Effective mass along ∇z from the ground state's density, in a face-centred orthorhombic lattice with space group Fmm2

In the infinite continuum, H = −∇² + (∇²√ρ)/√ρ has ground state √ρ, where

ρ = 1 − 0.8 C₁ − 0.25 C₂
C₁ = cos x cos y cos z
C₂ = sin 2z

The coordinates are the phases of the reciprocal basis vectors, in which ∇² = ∂x² + 1.5∂y² + 2∂z². For small k along ∇z the lowest band is φ|k|². Bound φ = m/m*, which is also a mean-field condensate's superfluid fraction at this density.

Bounds are rounded outwards (lower ones down, upper ones up). Percentages come from the printed numbers.

For periodic u, the state √ρ exp(iκ(z + u)) has energy κ²J, where J = ⟨ρ|∇(z + u)|²⟩ is a mean over the cell. The best u is exact to order κ², so φ = min J/2. Subdividing the cell proves 0.08 ≤ ρ ≤ 1.92, so φ ≥ 0.08. By Cauchy–Schwarz, any conserved current also gives a lower bound. A uniform one gives φ ≥ 1/⟨1/ρ⟩ ≥ 0.83, and straight streamlines (Leggett) the mean of each line's harmonic mean, φ ≥ 0.85. At fixed z, ρ averages to 1 − 0.25 sin 2z, so the best u(z) gives the harmonic mean of that, φ ≤ 0.969.

Any u has a residual r = ∇·ρ∇(z + u), and correcting it would lower J by exactly ⟨r (−∇·ρ∇)⁻¹ r⟩. Replacing ρ there by its extremes puts the minimum between J − R/0.08 and J − R/1.92, where R = ⟨r (−∇²)⁻¹ r⟩. These nine waves are needed, with −∇²f = tf:

wave | t | mean square
f₁ = cos x cos y sin z | 4.5 | 1/8
f₂ = cos 2z | 8 | 1/2
f₃ = cos x cos y cos z | 4.5 | 1/8
f₄ = sin 2z | 8 | 1/2
f₅ = cos 2x sin 2z | 12 | 1/4
f₆ = cos 2y sin 2z | 14 | 1/4
f₇ = cos 2x cos 2y sin 2z | 18 | 1/8
f₈ = cos x cos y cos 3z | 20.5 | 1/8
f₉ = sin 4z | 32 | 1/2

∇z·∇C₁ = −2 f₁ and ∇z·∇C₂ = 4 f₂. So u = 0 has r = 1.6 f₁ − f₂ and R = 1.6²×(1/8)/4.5 + 1²×(1/2)/8 ≈ 0.13361, giving 0.164 ≤ φ ≤ 0.966, which gains nothing from below. Next vary u in f₁ and f₂.

−∇·(C₁∇f₁) = (1/2) f₄ + (3/4) f₅ + (7/8) f₆ + (9/8) f₇
−∇·(C₂∇f₁) = (1/4) f₃ − (17/4) f₈
−∇·(C₁∇f₂) = 2 f₃ + 6 f₈
−∇·(C₂∇f₂) = 8 f₉

With coefficients c₁ and c₂, J = 2 − 0.4 c₁ + c₂ + 0.5625 c₁² + 4 c₂². Near its minimum, u = 0.36 f₁ − 0.12 f₂ has J ≈ 1.8665 and
r = −0.02 f₁ − 0.04 f₂ − 0.1695 f₃ + 0.144 f₄ + 0.216 f₅ + 0.252 f₆ + 0.324 f₇ − 0.9585 f₈ − 0.24 f₉.
Then R ≈ 0.01154 (its largest parts being 49% from f₈, 11% from f₄ and 9.8% from f₆), so 0.861 ≤ φ ≤ 0.931. The best u has the symmetry of ∇z·∇ρ, and all such waves up to a cutoff give:

symmetrized waves in u | J/2 ≤ | φ ≥ | φ ≤ | width/(1 − φ) | time
6 with t ≤ 8 | 0.933 | 0.870 | 0.930 | 80% | 1 ms
16 with t ≤ 16.5 | 0.931 | 0.878 | 0.929 | 68% | 1 ms
37 with t ≤ 32 | 0.9261 | 0.9179 | 0.9258 | 11% | 1 ms
85 with t ≤ 60 | 0.9253 | 0.9234 | 0.9252 | 2.4% | 2 ms
191 with t ≤ 102 | 0.92501 | 0.92468 | 0.92499 | 0.41% | 4 ms
422 with t ≤ 184 | 0.924957 | 0.924914 | 0.924955 | 0.055% | 12 ms
612 with t ≤ 234 | 0.924952 | 0.924935 | 0.924952 | 0.023% | 21 ms

So 1.081137 ≤ m*/m ≤ 1.081158. Second order in ρ − 1 gives 1 − 0.13361/2, which is provably too high, by about 11% of 1 − φ. Along ∇x, φ lies in [0.9809, 0.9810], so that direction is lighter. Along ∇y, φ lies in [0.9711, 0.9712], so that direction is lighter.

Changing the modulation gives:

ρ | second order | certified φ
1 − 0.4 C₁ − 0.125 C₂ | 0.9833 | [0.9829, 0.9830]
1 − 0.25 C₂ | 0.9688 | [0.9682, 0.9683]
1 − 0.8 C₁ | 0.9644 | [0.9619, 0.9620]